Building Bazley's bound for ¹Σ⁺, ³Σ⁺ and ³Π in two electrons on three charges 3/2 (line with spacings R and 5R/4, R = 2 bohr)

Two electrons move in the continuum around fixed point charges: X(1), X(2) and X(3) lie on a line in that order, with spacings R and 5R/4, where R = 2. In atomic units Ĥ = h₁ + h₂ + 1/r₁₂, with h = −∇²/2 − (3/2)/r_X(1) − (3/2)/r_X(2) − (3/2)/r_X(3). Energies omit the Coulomb energy among the centres, (9/4)/2 + (9/4)/2.5 + (9/4)/4.5 = 2.525. The point group is C∞v, of whose rotations about the z axis only multiples of 45° are used to sort the states. In each of the sectors ¹Σ⁺ (totally symmetric), ³Σ⁺ and ³Π (transforming like x), the levels are E₀ ≤ E₁ ≤ …, with each multiplet counted once. Which configurations carry the lower bound on E₀?

Bounds are rounded outwards (lower ones down, upper ones up). Gaps and percentages come from the printed numbers.

The states of h below −0.65 are counted by the eigenvalues above 1 of its Birman–Schwinger kernel. Expanding that in 1155 Sturmians, with a bound on the rest, shows that eigenvalue number 18 is at most 0.971, so there are only 17: 7×σ + 4×π + δ. Gaussian orbitals |i⟩ approximate those, and 5×σ + 3×π + δ more, marked °, allow for correlation. Bounds on their residuals prove h ≥ Σ eᵢ|i⟩⟨i| − 0.65(1 − P), where P projects on all 30. These are the main ones used below, with their radius about the centre of charge, their mean inverse distance from each kind of centre (which shows where they sit) and their e:

orbital | √⟨r²⟩ | ⟨1/r_X(1)⟩ | ⟨1/r_X(2)⟩ | ⟨1/r_X(3)⟩ | e
1σ | 1.42 | 0.73 | 1.30 | 0.39 | −2.5461
2σ | 2.29 | 0.82 | 0.53 | 0.89 | −2.1269
3σ | 2.31 | 0.77 | 0.75 | 0.90 | −1.9316
1π | 2.33 | 0.42 | 0.55 | 0.34 | −1.3139
4σ | 3.0 | 0.35 | 0.50 | 0.39 | −1.0839
2π | 3.1 | 0.37 | 0.38 | 0.40 | −1.0105
5σ | 3.1 | 0.45 | 0.49 | 0.44 | −0.9738
3π | 4.2 | 0.30 | 0.35 | 0.28 | −0.7537
8σ° | 3.1 | 0.52 | 0.84 | 0.49 | −0.5568
9σ° | 3.4 | 0.42 | 0.56 | 0.45 | −0.4790
6π° | 3.3 | 0.39 | 0.75 | 0.32 | −0.3143

Without repulsion a configuration has its bare energy, the sum of its e. A state with an electron outside P is only known to lie above −2.5461 − 0.65 = −3.1961, a ceiling on every bound from these orbitals. Bazley's projection restores part of the repulsion: by Cauchy–Schwarz, 1/r₁₂ is at least the operator that is (Q r₁₂ Q)⁻¹ on a set Q of configurations and 0 elsewhere, so that replacement lowers every level. A bound is set either by an eigenvalue of the matrix inside Q or by something left outside. Q starts from the lowest configuration. Each later step adds the lowest one outside if that holds the bound down, and otherwise the one that gains most at that step. The first few give a certificate: with their bare energies D on a diagonal and a rounded matrix M ≥ Q r₁₂ Q, completing squares in D + M⁻¹ − x leaves as many negative ones as there are eigenvalues below x. That is done with the exact M⁻¹ and shown rounded, without terms under 0.0005, and rounding M and x can leave it a little below the table's row for the same configurations. The conclusions use each table's last row, and not these short certificates.

¹Σ⁺ has 12·13/2 (σ⊗σ) + 7·8/2 (π⊗π) + 2·3/2 (δ⊗δ) = 109 configurations. From above, 256 correlated Gaussians give −4.4290, which leaves 0.6632 to recover from bare (1σ)².

added to Q | its bare energy | bound set by | E₀ ≥ | recovered
(1σ)² | −2.5461 − 2.5461 = −5.0922 | 1σ 2σ | −4.6730 | 63.2%
1σ 2σ | −2.5461 − 2.1269 = −4.6730 | Q's matrix | −4.4917 | 90.5%
1σ 4σ | −2.5461 − 1.0839 = −3.6300 | Q's matrix | −4.4831 | 91.8%
1σ 8σ° | −2.5461 − 0.5568 = −3.1029 | 1σ 3σ | −4.4777 | 92.7%
1σ 3σ | −2.5461 − 1.9316 = −4.4777 | Q's matrix | −4.4760 | 92.9%
(2σ)² | −2.1269 − 2.1269 = −4.2538 | Q's matrix | −4.4694 | 93.9%
(3σ)² | −1.9316 − 1.9316 = −3.8632 | Q's matrix | −4.4665 | 94.3%
all 109 |  | Q's matrix | −4.4463 | 97.4%

For the first three, with x = −4.484:

rows of M | rows of M⁻¹, to four decimals | diagonal of D + M⁻¹ − x
1.664  −0.078  −0.320 | 0.6149  0.0273  0.0660 | 0.0067
−0.078  2.149  −0.163 | 0.0273  0.4684  0.0279 | 0.2794
−0.320  −0.163  3.048 | 0.0660  0.0279  0.3365 | 1.1905

The quadratic form is about 1.191(v₃ + 0.055v₁ + 0.023v₂)² + 0.279(v₂ + 0.092v₁)² + 0.0007v₁². Outside Q nothing is below 1σ 3σ at −4.4777, so E₀ ≥ −4.484, against the table's −4.4831.

³Σ⁺ has 12·11/2 (σ⊗σ) + 7·6/2 (π⊗π) + 2·1/2 (δ⊗δ) = 88 configurations. From above, 256 correlated Gaussians give −4.3041, which leaves 0.3689 to recover from bare 1σ 2σ.

added to Q | its bare energy | bound set by | E₀ ≥ | recovered
1σ 2σ | −2.5461 − 2.1269 = −4.6730 | 1σ 3σ | −4.4777 | 52.9%
1σ 3σ | −2.5461 − 1.9316 = −4.4777 | Q's matrix | −4.3297 | 93.1%
2σ 3σ | −2.1269 − 1.9316 = −4.0585 | Q's matrix | −4.3195 | 95.8%
1σ 5σ | −2.5461 − 0.9738 = −3.5199 | Q's matrix | −4.3169 | 96.5%
3σ 5σ | −1.9316 − 0.9738 = −2.9054 | Q's matrix | −4.3148 | 97.1%
3σ 9σ° | −1.9316 − 0.4790 = −2.4106 | Q's matrix | −4.3137 | 97.4%
1σ 9σ° | −2.5461 − 0.4790 = −3.0251 | Q's matrix | −4.3127 | 97.7%
all 88 |  | Q's matrix | −4.3078 | 99.0%

For the first three, with x = −4.321:

rows of M | rows of M⁻¹, to four decimals | diagonal of D + M⁻¹ − x
2.89  −0.35  −0.80 | 0.3713  0.0420  0.0730 | 0.0193
−0.35  2.64  0.26 | 0.0420  0.3860  −0.0170 | 0.2293
−0.80  0.26  3.92 | 0.0730  −0.0170  0.2711 | 0.5336

The quadratic form is about 0.534(v₃ + 0.137v₁ − 0.032v₂)² + 0.229(v₂ + 0.194v₁)² + 0.0007v₁². Outside Q nothing is below 1σ 4σ at −3.6300, so E₀ ≥ −4.321, against the table's −4.3195.

³Π has 12·7 (σ⊗π) + 7·2 (π⊗δ) = 98 configurations. From above, 256 correlated Gaussians give −3.4453, which leaves 0.4147 to recover from bare 1σ 1π.

added to Q | its bare energy | bound set by | E₀ ≥ | recovered
1σ 1π | −2.5461 − 1.3139 = −3.8600 | 1σ 2π | −3.5566 | 73.2%
1σ 2π | −2.5461 − 1.0105 = −3.5566 | Q's matrix | −3.4769 | 92.4%
1σ 3π | −2.5461 − 0.7537 = −3.2998 | Q's matrix | −3.4722 | 93.5%
1π 4σ | −1.3139 − 1.0839 = −2.3978 | Q's matrix | −3.4685 | 94.4%
2σ 2π | −2.1269 − 1.0105 = −3.1374 | Q's matrix | −3.4658 | 95.1%
1σ 6π° | −2.5461 − 0.3143 = −2.8604 | Q's matrix | −3.4632 | 95.7%
3σ 1π | −1.9316 − 1.3139 = −3.2455 | Q's matrix | −3.4619 | 96.0%
all 98 |  | Q's matrix | −3.4499 | 98.9%

For the first three, with x = −3.475:

rows of M | rows of M⁻¹, to four decimals | diagonal of D + M⁻¹ − x
2.62  −0.19  −0.55 | 0.3939  0.0189  0.0516 | 0.0089
−0.19  3.25  0.26 | 0.0189  0.3102  −0.0171 | 0.2286
−0.55  0.26  4.10 | 0.0516  −0.0171  0.2519 | 0.4271

The quadratic form is about 0.427(v₃ + 0.121v₁ − 0.040v₂)² + 0.228(v₂ + 0.092v₁)² + 0.0007v₁². Outside Q nothing is below 2σ 1π at −3.4408, so E₀ ≥ −3.475, against the table's −3.4722.

Taking out of the full Q every configuration with an orbital of one symmetry lowers the bounds by:

orbitals | ¹Σ⁺ | ³Σ⁺ | ³Π
σ | 0.6459 (to bare (1σ)²) | 0.3652 (to bare 1σ 2σ) | 0.4101 (to bare 1σ 1π)
π | 0.0099 | 0.0013 | 0.4101 (to bare 1σ 1π)
δ | 0.0003 | under 0.0001 | 0.0034

The full bounds took 24 s. In the vector that attains each (uncertified), the slack comes from the projected repulsion and from replacing h by e. Those two parts reach from the unrounded bound up to that vector's own true energy, and so need not add up to the gap to the Gaussians' upper bound. That gap is also given relative to the ionization energy (the ion's ground energy, from a separate trial function, less this level's upper bound: −2.546 + 4.429 = 1.883 for ¹Σ⁺, −2.546 + 4.304 = 1.758 for ³Σ⁺, −2.546 + 3.445 = 0.899 for ³Π).

sector | leading weights | true − projected repulsion | ⟨h₁ + h₂⟩ − bare | gap
¹Σ⁺ | (1σ)² 0.831, 1σ 3σ 0.106, (2σ)² 0.032 | 0.5464 − 0.5268 = 0.0196 | 0.0023 | 0.0173 (0.92%)
³Σ⁺ | 1σ 2σ 0.928, 1σ 3σ 0.043, 2σ 3σ 0.026 | 0.3388 − 0.3368 = 0.0020 | 0.0019 | 0.0037 (0.21%)
³Π | 1σ 1π 0.945, 1σ 3π 0.024, 1σ 2π 0.012 | 0.3813 − 0.3775 = 0.0038 | 0.0019 | 0.0046 (0.51%)